Barta bounds for the even (0,2) level of charges 2 and 1 in a plane at R = 6

An electron in ℝ² has H = −½Δ − 2/r_A − 1/r_B in atomic units, with A and B fixed 6 apart. With ξ = (r_A+r_B)/6 and η = (r_B−r_A)/6, the even (0,2) state is f(ξ)g(η), where f has no node and g has 2 nodes. We enclose its energy E without any integral.

Bounds are rounded outwards (lower ones down, upper ones up). Gaps come from the printed bounds.

For E = −(1/18)p², 2r_Ar_B(H−E) acts on fg as the sum of
X = −(ξ²−1)∂² − ξ∂ + p²(ξ²−1) − 18ξ and Y = −(1−η²)∂² + η∂ + p²(1−η²) − 6η.
X's lowest eigenvalue α and Y's third β grow with p and cancel at this level, so α + β ≥ 0 at some p proves E ≥ −(1/18)p². Barta's inequality, applied between the nodes, keeps them within the ranges of Xf/f and Yg/g for trial functions with the right numbers of nodes. These ratios have poles unless Xf and Yg vanish at the nodes.

From below, take p = 4.455, t = (ξ−1)/(ξ+1) in [0,1), and f = (ξ+1)^(1.521) e^(−4.455ξ)h(t). Then Xf/f has the term (8.91×2.021 − 18)ξ ≥ 0.00711, and the rest is −14.3126 − 1.5529t − [t(1−t)²h″ + (0.5 − 16.778t − 1.542t²)h′]/h. Put h = exp(∫v dt) with v = 0.092. That makes the rest
−14.3586 − 0.0178t + 0.1588t² − 0.0085t³,
whose turning and end values are −14.3586 at t = 0, −14.3591 at 0.06 and −14.2261 at 1. Adding the ξ term's 0.00711, α ≥ −14.353.
Put g = (η+0.912)(η−0.939)exp(∫v dη) with v = ℓ + (η+0.912)(η−0.939)(−1.891 + 0.642η), where ℓ ≈ 0.5888 + 3.0249η has the least degree that makes Yg vanish at −0.912 and 0.939. Then Yg/g = 19.8470 − 6η − 19.8470η² − (1−η²)(7.4023 + 7.3399η − 0.1204η² − 6.8062η³ + 6.8853η⁴ − 2.4503η⁵ + 0.4122η⁶) + η(2.2082 + 2.5262η − 1.9083η² + 0.642η³) − (−2.1962 − 10.1172η − 9.6337η² + 7.5987η³ − 2.568η⁴), the last bracket coming from differentiating the factor (η+0.912)(η−0.939). That is
14.6409 − 1.0145η − 0.1645η² + 4.6391η³ − 3.7958η⁴ − 4.3559η⁵ + 6.4732η⁶ − 2.4503η⁷ + 0.4122η⁸,
whose turning and end values are 20.7477 at η = −1, 14.4006 at −0.63, 14.8031 at −0.24, 14.3826 at 0.48, 14.3849 at 0.61, 14.3597 at 0.90 and 14.3845 at 1. So β ≥ 14.359, α + β ≥ 0.006, and E ≥ −(1/18)(4.455)² ≥ −1.1027. Here and below, coefficients are shown rounded, but each step and value uses the exact ones.

From above, take p = 4.44, and f = (ξ+1)^(1.527) e^(−4.44ξ)h(t). Then Xf/f has the term (8.88×2.027 − 18)ξ ≤ −0.00024, and the rest is −14.3233 − 1.5682t − [t(1−t)²h″ + (0.5 − 16.706t − 1.554t²)h′]/h. Put h = exp(∫v dt) with v = 0.0859. That makes the rest
−14.3662 − 0.1406t + 0.1482t² − 0.0074t³,
whose turning and end values are −14.3662 at t = 0, −14.4004 at 0.49 and −14.3659 at 1. Adding the ξ term's −0.00024, α ≤ −14.366.
Put g = (η+0.8342)(η−0.9389)exp(∫v dη) with v = ℓ + (η+0.8342)(η−0.9389)(−1.4039 + 0.4468η), where ℓ ≈ 1.1714 + 2.3723η has the least degree that makes Yg vanish at −0.8342 and 0.9389. Then Yg/g = 19.7136 − 6η − 19.7136η² − (1−η²)(7.3266 + 6.9516η − 0.5426η² − 4.2646η³ + 4.0430η⁴ − 1.2963η⁵ + 0.1996η⁶) + η(2.2710 + 2.1693η − 1.4507η² + 0.4468η³) − (−1.9464 − 10.8915η − 7.9959η² + 5.7092η³ − 1.7872η⁴)
= 14.3333 + 0.2109η − 1.6792η² + 4.0564η³ − 2.3515η⁴ − 2.9683η⁵ + 3.8433η⁶ − 1.2963η⁷ + 0.1996η⁸,
whose turning and end values are 14.3429 at η = −1, 12.3289 at −0.78, 14.3415 at 0.09, 14.3307 at 0.34, 14.3435 at 0.66, 14.3329 at 0.90 and 14.3482 at 1. So β ≤ 14.349, α + β ≤ −0.017, and E ≤ −(1/18)(4.44)² ≤ −1.0952.

At p = 4.455, α's floor −14.353 becomes −15.86 without the coefficient 0.092. At p = 4.455, β's floor 14.359 becomes 12.82 with the node −0.912 at −0.962, 11.89 with the node −0.912 at −0.862, 5.06 with the node 0.939 at 0.889, −172.33 with the node 0.939 at 0.989, 11.79 without the coefficient −1.891 and 13.51 without the coefficient 0.642. Without (ξ+1)^(1.521), Xf/f would fall like −13.545ξ and give no bound.

Tuning p, the nodes and the polynomials in the two exponents, of the listed degrees in t and η, gives these bounds on E. It starts from a fit to the finite-difference results below. The slack is how far the floors lie under α and β at the true p.
degrees | lower | upper | gap/(−E) | slack under α, β | time
0, 2 | −1.32 | −0.93 | 36% | 2, 1 | 0.2 s
0, 3 | −1.23 | −1.08 | 14% | 2, 0.1 | 0.2 s
1, 4 | −1.1009 | −1.0970 | 0.36% | 0.0002, 0.03 | 0.1 s
1, 5 | −1.1003 | −1.0971 | 0.29% | 0.0002, 0.03 | 0.4 s
2, 6 | −1.0990 | −1.0978 | 0.11% | 2×10⁻⁵, 0.008 | 0.1 s
3, 8 | −1.09842 | −1.09815 | 0.025% | <10⁻⁶, 0.001 | 0.2 s
4, 10 | −1.098325 | −1.098284 | 0.0037% | <10⁻⁶, 0.0001 | 0.3 s

Finite differences, uncertified, give E ≈ −1.09831 and α = −β ≈ −14.36, with g vanishing at η ≈ −0.844 and 0.939.